Making a bootstrap see the offset charge of a Cooper-pair box with Josephson energy −2 cos φ + cos 2φ + 0.25 sin 4φ

An island has H = 4(n − g)² + V in units of e²/2C, with V = −2 cos φ + cos 2φ + 0.25 sin 4φ and offset charge g = 0.1. The phase has period 2π, and n = −i d/dφ counts Cooper pairs, with no cut-off. Bound the ground energy E₀.

Bounds, including those on ε and the shift, are rounded outwards (lower ones down, upper ones up). Gaps and percentages come from the printed numbers.

The charging energy is 4n² − 0.8n + 0.04. With u = exp(iφ), n − g has the same commutators as n, so squares alone can't prove more than the ground energy at g = 0. But charges are integers, which makes P = n(n − 1) nonnegative.

The bound that ignores the offset is min ε, where ε is the local energy of any exp F at g = 0. Take
  F = 0.37 cos φ − 0.06 cos 2φ
  ∂F = −0.37 sin φ + 0.12 sin 2φ
  ε = −0.3026 − 0.3424 cos φ + 0.3138 cos 2φ − 0.1776 cos 3φ + 0.0288 cos 4φ + 0.25 sin 4φ
A sum of squares proves ε ≥ −0.83, so E₀ ≥ −0.83.

Level L imposes ⟨O†O⟩ ≥ 0 on products of up to L of V's exponentials, or up to L − 1 and one charge, and ⟨O†PO⟩ ≥ 0 on products of up to L − 1. The duals are checked exactly. The gap is the distance to the best upper bound, relative to the shift E₀(g) − E₀(0) ≈ 0.0275.

L | free moments | lower bound without P | with P | gap | seconds
1 | 22 | −0.532 | −0.531 | 5.1 | 0.03
2 | 68 | −0.41879 | −0.39197 | 0.027 | 0.4
3 | 116 | −0.418772437 | −0.391231704 | 1.6×10⁻⁶ | 2

A trial state with |n| ≤ 30 gives E₀ ≤ −0.391231659. At g = 0, the last bound without P and a similar trial state put E₀(0) in [−0.418772437, −0.418772435], so the shift lies in [0.027540731, 0.027540778]. At level 2 the heaviest term with P is about 0.63 O†PO, with O ≈ 1 + 0.3i − 0.2u⁻¹ − 0.1iu⁻¹, rounded to tenths and without any smaller terms.

kept at level 2 (selected cases) | lower bound | part of the full gain
no P | −0.41879 | 0%
only ⟨P⟩ ≥ 0 | −0.41799 | 3.0%
everything | −0.39197 | 100%

The last optimum without P has ⟨n⟩ = g and ⟨n(n − 1)⟩ = −0.013, which no integer charge allows.

As the offset varies:

g | E₀, from level 2 and a trial state
0.2 | [−0.3139, −0.3128]
0.3 | [−0.2005, −0.1992]
0.4 | [−0.0880, −0.0866]
0.5 | [−0.03675, −0.03616]